The second electron miniband of a GaAs/AlGaAs superlattice with eight layers in 29 nm

At zero in-plane momentum, an electron's envelope u(z) has H = −(d/dz) p (d/dz) + V, with p = (38.1/m) meV nm² for a relative mass m. These model layers repeat without end:

layer | material | d (nm) | V (meV) | m
1 | Al0.2Ga0.8As | 2 | 165 | 0.084
2 | GaAs | 4 | 0 | 0.067
3 | Al0.3Ga0.7As | 2.5 | 250 | 0.092
4 | Al0.1Ga0.9As | 5 | 85 | 0.075
5 | Al0.2Ga0.8As | 1 | 165 | 0.084
6 | GaAs | 6 | 0 | 0.067
7 | Al0.3Ga0.7As | 2.5 | 250 | 0.092
8 | GaAs | 6 | 0 | 0.067

Enclose miniband 2 for all Bloch vectors, in meV.

All bounds are rounded outwards (lower ones down, upper ones up). Widths, gaps and percentages come from the printed bounds.

A free (Neumann) cut lets u jump, so it can only lower the levels. A hard (Dirichlet) one forces u = 0, and can only raise them. Neither leaves any dependence on the Bloch vector. Cutting all eight interfaces leaves boxes with levels V + p(jπ/d)², from j = 0 if free and j = 1 if hard. Here p ≈ 453.6, 569, 414, 508, 453.6, 569, 414, 569 and pπ²/d² ≈ 1119, 351, 654, 201, 4477, 156, 654, 156. Rounded outwards, the free levels start 0, 0, 0 and the hard ones 156, 156, 286.

Cutting through the middles of layers 1, 3, 5 and 7 leaves four wells.

between layers | lowest free levels ≥ | lowest hard levels ≤
1 and 3 | 59.7 | 136.9
3 and 5 | 111.2 | 193.0
5 and 7 | 32.9, 179.2 | 89.7, 362.6
7 and 1 | 40.1, 177.8 | 79.2, 321.1

Sorted, these put miniband 2 in [40.1, 89.7] and miniband 3 above 59.7, which doesn't separate them.

Each level is certified by a count. A layer's solution with end values u and w gives ⟨H − E⟩ = a(u² + w²) − 2buw, where q = √(|E − V|/p), a = pq cot qd and b = pq/sin qd (hyperbolic if E < V). Adding these forms gives an exact Schur complement, a cyclic matrix in which neighbouring interfaces couple by −b (the last by +b if u is antiperiodic). So the levels below E number Σ ⌊qd/π⌋, over layers with E > V, plus that matrix's negative pivots (Wittrick–Williams).

By Floquet theory the bottom of miniband 2 is the second antiperiodic level. At E = 56.1, with p and q unrounded in the later columns:

layer | E − V | q | qd | a | b
1 | −108.9 | 0.4900 | 0.980 | 295.13 | 194.18
2 | 56.1 | 0.3141 | 1.256 | 58.09 | 187.82
3 | −193.9 | 0.6843 | 1.711 | 302.51 | 105.90
4 | −28.9 | 0.2385 | 1.193 | 145.74 | 80.99
5 | −108.9 | 0.4900 | 0.490 | 489.30 | 435.92
6 | 56.1 | 0.3141 | 1.885 | −57.95 | 187.78
7 | −193.9 | 0.6843 | 1.711 | 302.51 | 105.90
8 | 56.1 | 0.3141 | 1.885 | −57.95 | 187.78

From the interface before layer 1, the diagonal is 237.18, 353.22, 360.60, 448.25, 635.04, 431.35, 244.56, 244.56 and the corner entry 187.78. These rounded entries have pivots 237, 194, 179, 386, 618, 124, −40.1, 13.9, of the same signs as the exact ones, so the count is 0 + 1 = 1 and the bottom is above 56.1.

The top of miniband 2 is the second periodic level. At E = 57.3:

layer | E − V | q | qd | a | b
1 | −107.7 | 0.4873 | 0.975 | 294.415 | 194.501
2 | 57.3 | 0.3174 | 1.270 | 56.049 | 189.012
3 | −192.7 | 0.6821 | 1.705 | 301.786 | 106.169
4 | −27.7 | 0.2335 | 1.168 | 144.051 | 81.725
5 | −107.7 | 0.4873 | 0.487 | 488.916 | 436.107
6 | 57.3 | 0.3174 | 1.905 | −62.597 | 191.056
7 | −192.7 | 0.6821 | 1.705 | 301.786 | 106.169
8 | 57.3 | 0.3174 | 1.905 | −62.597 | 191.056

From the interface before layer 1, the diagonal is 231.818, 350.464, 357.835, 445.837, 632.967, 426.319, 239.189, 239.189 and the corner entry −191.056. These rounded entries have pivots 232, 187, 167, 378, 615, 117, −72.2, −2.3, of the same signs as the exact ones, so the count is 0 + 2 = 2 and the top is below 57.3.

Bisecting on the same count gives the levels for each choice of cut:

cut at | bottom ≥ | top ≤ | excess over the last row's width | time
every interface | 0 | 156 | 1.4×10⁴% | –
every barrier | 40.1 | 89.7 | 4329% | 0.4 s
middle of layer 1 only | 55.3 | 72.7 | 1454% | 0.1 s on average
middle of layer 2 only | 54.76 | 60.90 | 448% | –
middle of layer 3 only | 55.86 | 57.50 | 46% | –
middle of layer 4 only | 54.73 | 59.34 | 312% | –
middle of layer 5 only | 51.7 | 79.2 | 2355% | –
middle of layer 6 only | 47.8 | 94.8 | 4096% | –
middle of layer 7 only | 48.3 | 58.6 | 820% | –
middle of layer 8 only | 48.5 | 83.0 | 2980% | –
no cut | 56.17 | 57.29 | – | 0.1 s

The free cut in layer 7 loses about 7.9 at the bottom. Adding γu² just after it and subtracting γu² just before it changes nothing in the uncut crystal, but makes the bound 55.24 at γ = −600, 56.17 at γ = −1200 and 55.53 at γ = −2400 meV nm. These γ are chosen from the uncut crystal's edge state, as about half, once and twice its p(du/dz)/u ≈ −1192 there.

With no cut, the bottom is also at most 56.18 and the top at least 57.28, so the width lies in [1.10, 1.12]. Miniband 1 ends in [47.51, 47.52], so the gap below lies in [8.65, 8.67]. Miniband 3 starts in [94.78, 94.79], so the gap above lies in [37.49, 37.51].